A moment hierarchy for spins 1 on a polyhedron of 8 triangles, 6 quadrilaterals and 4 hexagons

All 20 sites have spin s = 1. H = Σ J Sᵢ·Sⱼ over 36 bonds:
J = 1 on the path 1–2–…–20, 1–3, 1–15, 2–14, 3–5, 4–7, 6–12, 6–13, 7–9, 8–15, 8–16, 9–12, 10–19, 11–19, 13–17, 14–17, 16–20, 18–20
It has 3.5×10⁹ states and 8 site symmetries. Enclose its ground-state energy E₀.

Bounds are rounded outwards (lower ones down, upper ones up). Gaps and percentages come from the printed bounds.

Luttinger–Tisza. As a matrix, J + diag(μ) ⪰ 0 for μ = 2.07 on {1,2,4,5,10,11,18,20}, 1.47 on {3,19}, 2.94 on {6,7,9,12,14,15,16,17} and 2 on {8,13}. Then H + ½Σ μSᵢ² is a sum of squares, and E₀ ≥ −½Σ μ s(s+1) = −½(8×2.07×2 + 2×1.47×2 + 8×2.94×2 + 2×2×2) ≥ −47.020. With s² instead, unentangled states have ⟨H⟩ ≥ −23.510.

Or split H into solvable pieces and their symmetry images, and add up the minima. S(A) sums the spins on the sites A:
  0.5 S₆·S(5,7,12,13) ≥ −0.5×1×(4 + 1) = −2.5 [8 images]
  0.5 S(1,2,3)² ≥ 0; likewise S(3,4,5)², S(10,11,19)² and S(18,19,20)²
  0.5 S₆·S(5,13) ≥ −0.5×1×(2 + 1) = −1.5 [8 images]
Pairs in several pieces get their full J: 2×0.5 = 1 on 1–15, 6–7, 6–12, 6–13 (and pairs equivalent by symmetry). Subtract the squares' s(s+1) terms, 6×2 = 12. So E₀ ≥ −8×2.5 − 8×1.5 − 12 = −44. Luttinger–Tisza's optimum would make 0.5 S₆·S(5,7,12,13) ≈ −2.94, below its minimum.

Singlets on 1–2, 3–5, 4–7, 6–12, 8–15, 9–10, 11–19, 13–14, 16–20, 17–18 give E₀ ≤ −10×2 = −20.

Matrix-product states of spin 0 keeping 10, 30, 100 and 300 multiplets (16 s) certify E₀ ≤ −31.113, −31.766, −31.881 and −31.889. From below, minimize ⟨H⟩ over moments that obey ⟨O†O⟩ ≥ 0 for O in a growing span of operators, and two commutator conditions that any ground state meets. Quadratics are Sᵢ·Sⱼ, Sᵢ×Sⱼ and the symmetric traceless tensors SᵢᵃSⱼᵇ (also with i = j). Gaps are relative to the best trial energy, −31.889:
  the identity and the 20 spins, which is Luttinger–Tisza with the best μ (33 moments, <0.1 s): E₀ ≥ −46.968, gap 47%
  + quadratics on the 36 bonds (404 moments, 0.2 s): E₀ ≥ −34.155, gap 7.1%
  + quadratics on 96 pairs within distance 2 (1524 moments, 2 s): E₀ ≥ −33.754, gap 5.8%
  + quadratics on all 190 pairs (2434 moments, 14 s): E₀ ≥ −33.556, gap 5.2%
  + ⟨[H, Sᵢ·Sⱼ×Sₖ]⟩ = 0 (2434 moments, 20 s): E₀ ≥ −33.504, gap 5.1%
  + ⟨[O†, [H, O]]⟩ ≥ 0 (2434 moments, 52 s): E₀ ≥ −33.247, gap 4.3%
So −1.6624 ≤ E₀/20 ≤ −1.5944. Entanglement gains at least −23.51 + 31.889 = 8.379, and the enclosure's width, 1.358, is 16% of that.

The quadratics gain 13.412 in reaching −33.556. That bound falls to −34.577 (8% of the gain lost) without Sᵢ·Sⱼ, falls to −39.988 (48% of the gain lost) without Sᵢ×Sⱼ and falls to −33.636 (under 1% of the gain lost) without the tensors.

Uncertified mean ⟨Sᵢ·Sⱼ⟩ in the last relaxation (trial state in brackets), for 56 of the 190 pairs:
  distance 1: −1.016 (−1.022) on 4 pairs like 1–2, −0.660 (−0.591) on 8 pairs like 1–3, −1.348 (−1.321) on 8 pairs like 1–15, −1.230 (−1.246) on 4 pairs like 6–7, −0.490 (−0.345) on 4 pairs like 6–12, −0.780 (−0.768) on 8 pairs like 6–13
  distance 2: 0.332 (0.663) on 4 pairs like 1–4
  distance 3: 0.113 (0.498) on 8 pairs like 1–6
  distance 4: 0.177 (−0.057) on 4 pairs like 1–10
  distance 5: −0.217 (0.041) on 4 pairs like 1–11
The pieces' gap of 38% arises as the trial state's unrounded correlations give 0.5 S₆·S(5,7,12,13) ≈ −1.84 against −2.5, 0.5 S(1,2,3)² ≈ 0.80 against 0 and 0.5 S₆·S(5,13) ≈ −1.04 against −1.5.

With ⟨H⟩ at most the trial energy, quadratics and commutators certify that in any ground state ⟨Sᵢ·Sⱼ⟩, averaged over the 4 pairs like 6–12, is in [−1.162, 0.327], which leaves its sign open. Likewise S(S+1) ≤ 10.7, so the total spin is at most 2.